He⁺ beside a point charge of −1 at a separation of 8, lowest π state: a two-sided bound from Temple's inequality, and the terms that raise the lower bound

An electron moves around two fixed point charges on the z axis: A, of charge 2, at z = −4, and B, of charge −1, at z = 4. Its distances are a from A and b from B. E is the lowest level with angular momentum 1 about the z axis. In atomic units, without the constant Coulomb energy between A and B,
  H = −∇²/2 + V, with V = 1/b − 2/a.
The task is to bound E from both sides, without a basis set. Proved bounds are rounded outwards at each step, starting from unrounded values. The window and the final percentages come from the printed energies, and a number after “at most” is rounded up.

Use the prolate spheroidal coordinates λ = (a + b)/8 and μ = (a − b)/8, and let p = λ² − μ², so that λ ≥ 1, −1 ≤ μ ≤ 1 and V = 3μ/(4p) − λ/(4p). The lowest state is unique and has no nodes beyond those that its symmetry forces, so it is χ times a function of λ and μ, where χ = x + iy. As ∇²χ = 0, ∇²(χf) = χΔf, where Δf = ∇²f + 2∇χ·∇f/χ. Then
  |∇λ|² = (λ² − 1)/(16p), |∇μ|² = (1 − μ²)/(16p), ∇λ·∇μ = 0, Δλ = λ/(4p), Δμ = −μ/(4p).

Let E₁ be the next level among states of this form, or the start of their continuum if there is none. On these states (H − E)(H − E₁) ≥ 0, as no level lies between. For a trial state with mean ⟨H⟩ < E₁ and variance σ² = ⟨H²⟩ − ⟨H⟩², that gives
  ⟨H⟩ − σ²/(E₁ − ⟨H⟩) ≤ E ≤ ⟨H⟩ (Temple's inequality).
E₁ may be replaced by a proved lower bound that is still above ⟨H⟩, but not by a variational estimate, which is too high. So first bound E₁ from below.

Leaving out the nonnegative term 1/b can only lower each level. What is left is K = −∇²/2 − 2/a. This is hydrogen-like, with levels −2/n², and among all states with this angular momentum about the axis there is one with n = 2 below those with n = 3. This proves E₁ ≥ −2/9 ≥ −0.223.

So use E₁ ≥ −0.223. Now take ψ = χP exp(−S). For any function g,
  H(χg exp(−S)) = χ(Wg + ∇S·∇g − Δg/2) exp(−S), with W = V + ΔS/2 − |∇S|²/2.
The variance is the mean square of Hψ/ψ − ⟨H⟩, the deviation of the local energy. Each round shows how much of it lies in a few regions, but chooses its term by scanning a fixed list of 17 terms for P and 3 for S, with S limited to three terms in all. A constant in a denominator is tried at two values, and the better is used. Terms are ranked by the lower bound that they give. The best term, one of the next four, the one with the lowest ⟨H⟩ and a few drawn at random are shortlisted and optimized more thoroughly, and the best of them is kept. A large variational calculation, which is no part of the proof, is done first to set the regions and the constants, to measure gains and to judge when to stop.
The tables below are only computed. Those of the shortlists use unrounded values, and leave out near-ties with the best. For each state that is kept, P is optimized again after S is rounded, and ⟨H⟩ and σ² are enclosed by quadrature with rigorous error bounds.

Start with S = 3.87λ + 4.14μ and P = 1.
Then ⟨H⟩ ≈ −0.3788144 and σ² ≤ 5.94×10⁻⁵. Temple's correction is at most 5.94×10⁻⁵/0.155 ≤ 3.84×10⁻⁴, which proves −0.379199 ≤ E ≤ −0.378814.

Round 1. Of five regions, which may overlap, those with the most variance are:
  region | probability | share of σ² | mean deviation there
  a < 1.2 | 9% | 13% | −0.0005
  λ > 1.74 | 8% | 16% | −0.010
  μ > −0.5 | 9% | 58% | 0.013
With S = αλ + βμ, some shortlisted terms for P have these values of ∇S·∇g − Δg/2:
  g = μ²: (−1 + 2βμ + 5μ² − 2βμ³)/(16p)
  g = 1/λ: (1/λ³ + α/λ² + 1/λ − α)/(16p)
  g = λ²μ²: (−λ² + μ² − 2αλμ² + 2βλ²μ + 2αλ³μ² − 2βλ²μ³)/(16p)
  g = μ³: (−3μ + 3βμ² + 9μ³ − 3βμ⁴)/(16p)
  g = 1/(1 + λ − μ): (2(λ + μ)/(1 + λ − μ)² + α(1 − λ²)/(1 + λ − μ)² + β(1 − μ²)/(1 + λ − μ)² + (μ² − λ²)/(1 + λ − μ)³)/(16p)
With all the parameters optimized again for each shortlisted term:
  term | its coefficient | ⟨H⟩ | σ² | lower bound
  μ² in S | 0.17 | −0.3788837 | 2.00×10⁻⁵ | −0.379012
  μ² in P | −0.13 | −0.3788818 | 2.13×10⁻⁵ | −0.379018
  1/λ in P | 0.21 | −0.3788566 | 4.32×10⁻⁵ | −0.379134
  λ²μ² in P | −0.018 | −0.3788014 | 5.81×10⁻⁵ | −0.379174
  μ³ in P | 0.068 | −0.3788745 | 2.60×10⁻⁵ | −0.379042
  1/(1 + λ − μ) in P | −0.57 | −0.3787934 | 5.88×10⁻⁵ | −0.379171
Keep μ² in S. Rounded, S = 3.877λ + 4.42μ + 0.17μ² and P = 1.
Then ⟨H⟩ ≈ −0.3788831 and σ² ≤ 2.01×10⁻⁵. Temple's correction is at most 2.01×10⁻⁵/0.155 ≤ 1.30×10⁻⁴, which proves −0.379014 ≤ E ≤ −0.378883.

Round 2. Of five regions, which may overlap, those with the most variance are:
  region | probability | share of σ² | mean deviation there
  λ > 1.74 | 8% | 52% | −0.011
  μ < −0.94 | 7% | 12% | −0.0005
  μ > −0.5 | 9% | 10% | 0.0001
With S = αλ + βμ + γμ², some shortlisted terms for P have these values of ∇S·∇g − Δg/2:
  g = 1/λ: (1/λ³ + α/λ² + 1/λ − α)/(16p)
  g = 1/λ²: (3/λ⁴ + 2α/λ³ + 1/λ² − 2α/λ)/(16p)
  g = λ²: (1 − 2αλ − 5λ² + 2αλ³)/(16p)
  g = μ²: (−1 + 2βμ + 5μ² + 4γμ² − 2βμ³ − 4γμ⁴)/(16p)
  g = μ²/λ: (−1/λ + μ²/λ³ + αμ²/λ² + 2βμ/λ + 6μ²/λ + 4γμ²/λ − αμ² − 2βμ³/λ − 4γμ⁴/λ)/(16p)
With all the parameters optimized again for each shortlisted term:
  term | its coefficient | ⟨H⟩ | σ² | lower bound
  1/λ in P | 0.22 | −0.37893398 | 2.04×10⁻⁶ | −0.3789471
  1/λ² in P | 0.074 | −0.37893146 | 2.97×10⁻⁶ | −0.3789505
  λ² in P | 0.16 | −0.37893322 | 2.06×10⁻⁶ | −0.3789464
  μ² in P | no gain (meaning under about 1% of what is left to gain)
  μ²/λ in P | 0.077 | −0.37890597 | 1.30×10⁻⁵ | −0.3789891
Keep λ² in P, although 1/λ in P gives a lower ⟨H⟩. Rounded, S = 4.2λ + 4.43μ + 0.177μ² and P = 1 + 0.17λ².
Then ⟨H⟩ ≈ −0.37893344 and σ² ≤ 2.04×10⁻⁶. Temple's correction is at most 2.04×10⁻⁶/0.155 ≤ 1.32×10⁻⁵, which proves −0.3789467 ≤ E ≤ −0.3789334.

Round 3. Of five regions, which may overlap, those with the most variance are:
  region | probability | share of σ² | mean deviation there
  λ > 1.74 | 9% | 28% | −0.0019
  μ < −0.94 | 7% | 10% | −0.0010
  μ > −0.5 | 9% | 51% | −0.0003
With S = αλ + βμ + γμ², some shortlisted terms for P have these values of ∇S·∇g − Δg/2:
  g = μ⁴: (−6μ² + 4βμ³ + 14μ⁴ + 8γμ⁴ − 4βμ⁵ − 8γμ⁶)/(16p)
  g = μ³: (−3μ + 3βμ² + 9μ³ + 6γμ³ − 3βμ⁴ − 6γμ⁵)/(16p)
  g = λ²μ²: (−λ² + μ² − 2αλμ² + 2βλ²μ + 4γλ²μ² + 2αλ³μ² − 2βλ²μ³ − 4γλ²μ⁴)/(16p)
  g = λ: (−α − 2λ + αλ²)/(16p)
  g = μ⁶: (3(9μ⁶ − 5μ⁴) + 6β(μ⁵ − μ⁷) + 12γ(μ⁶ − μ⁸))/(16p)
With all the parameters optimized again for each shortlisted term:
  term | its coefficient | ⟨H⟩ | σ² | lower bound
  μ²/λ in P | 0.0099 | −0.37893402 | 1.86×10⁻⁶ | −0.3789459
  μ⁴ in P | 0.029 | −0.37893482 | 9.98×10⁻⁷ | −0.3789412
  μ³ in P | −0.058 | −0.37893453 | 1.16×10⁻⁶ | −0.3789420
  λ²μ² in P | no gain
  λ in P | −0.065 | −0.37893554 | 1.43×10⁻⁶ | −0.3789447
  μ⁶ in P | 0.012 | −0.37893458 | 1.16×10⁻⁶ | −0.3789420
Keep μ⁴ in P, although λ in P gives a lower ⟨H⟩. Rounded, S = 4.17λ + 4.49μ + 0.25μ² and P = 1 + 0.153λ² + 0.031μ⁴.
Then ⟨H⟩ ≈ −0.378934710 and σ² ≤ 1.02×10⁻⁶. Temple's correction is at most 1.02×10⁻⁶/0.155 ≤ 6.59×10⁻⁶, which proves −0.37894131 ≤ E ≤ −0.37893471.

Round 4. Of five regions, which may overlap, those with the most variance are:
  region | probability | share of σ² | mean deviation there
  λ > 1.74 | 9% | 53% | −0.0019
  μ < −0.94 | 7% | 14% | −0.0005
  μ > −0.5 | 9% | 28% | −0.0002
With S = αλ + βμ + γμ², some shortlisted terms for P have these values of ∇S·∇g − Δg/2:
  g = λ³: (3λ − 3αλ² − 9λ³ + 3αλ⁴)/(16p)
With all the parameters optimized again for each shortlisted term:
  term | its coefficient | ⟨H⟩ | σ² | lower bound
  λ in P | −0.083 | −0.378936950 | 3.52×10⁻⁷ | −0.37893921
  λ³ in P | 0.0095 | −0.378936866 | 4.01×10⁻⁷ | −0.37893944
  1/λ in P | 0.082 | −0.378936918 | 3.47×10⁻⁷ | −0.37893915
  1/λ² in P | 0.024 | −0.378936609 | 4.65×10⁻⁷ | −0.37893959
  μ²/λ in P | no gain
Keep 1/λ in P, although λ in P gives a lower ⟨H⟩. Rounded, S = 3.95λ + 4.49μ + 0.25μ² and P = 1 + 0.0625λ² + 0.03μ⁴ + 0.084/λ.
Then ⟨H⟩ ≈ −0.378936883 and σ² ≤ 3.57×10⁻⁷. Temple's correction is at most 3.57×10⁻⁷/0.155 ≤ 2.31×10⁻⁶, which proves −0.37893920 ≤ E ≤ −0.37893688.

Round 5. Of five regions, which may overlap, those with the most variance are:
  region | probability | share of σ² | mean deviation there
  b < 2 | under 0.5% | 8% | 0.22
  λ > 1.74 | 9% | 12% | −0.00043
  μ > −0.5 | 9% | 72% | −0.0003
With S = αλ + βμ + γμ², some shortlisted terms for P have these values of ∇S·∇g − Δg/2:
  g = λμ: (−αμ + βλ + 2γλμ + αλ²μ − βλμ² − 2γλμ³)/(16p)
  g = μ⁵: (10(2μ⁵ − μ³) + 5β(μ⁴ − μ⁶) + 10γ(μ⁵ − μ⁷))/(16p)
With all the parameters optimized again for each shortlisted term:
  term | its coefficient | ⟨H⟩ | σ² | lower bound
  λμ in P | −0.0069 | −0.378936926 | 3.39×10⁻⁷ | −0.37893910
  μ⁵ in P | 0.044 | −0.378937037 | 2.27×10⁻⁷ | −0.37893849
  μ² in P | −0.030 | −0.378936930 | 3.40×10⁻⁷ | −0.37893911
  1/λ² in P | −0.065 | −0.378937085 | 2.75×10⁻⁷ | −0.37893885
  λ in P | −0.080 | −0.378937079 | 2.78×10⁻⁷ | −0.37893886
  μ³ in P | −0.14 | −0.378937084 | 1.49×10⁻⁷ | −0.37893804
Keep μ³ in P, although 1/λ² in P gives a lower ⟨H⟩. Rounded, S = 3.89λ + 4.53μ + 0.36μ² and P = 1 + 0.0447λ² − 0.0109μ⁴ + 0.122/λ − 0.133μ³.
Then ⟨H⟩ ≈ −0.3789370712 and σ² ≤ 1.54×10⁻⁷. Temple's correction is at most 1.54×10⁻⁷/0.155 ≤ 9.94×10⁻⁷, which proves −0.378938066 ≤ E ≤ −0.378937071.
The last table's best bound is within the search's tolerance of the large calculation's E, so stop here.

The window is 1.0×10⁻⁶ wide, at most 2.7×10⁻⁶ of the binding energy below the continuum for this symmetry at 0. The large variational calculation gives E ≈ −0.378937381 and E₁ ≤ −0.131 (computed). So 69% of the window lies below E, and a better bound on E₁ could cut Temple's correction by at most 38%.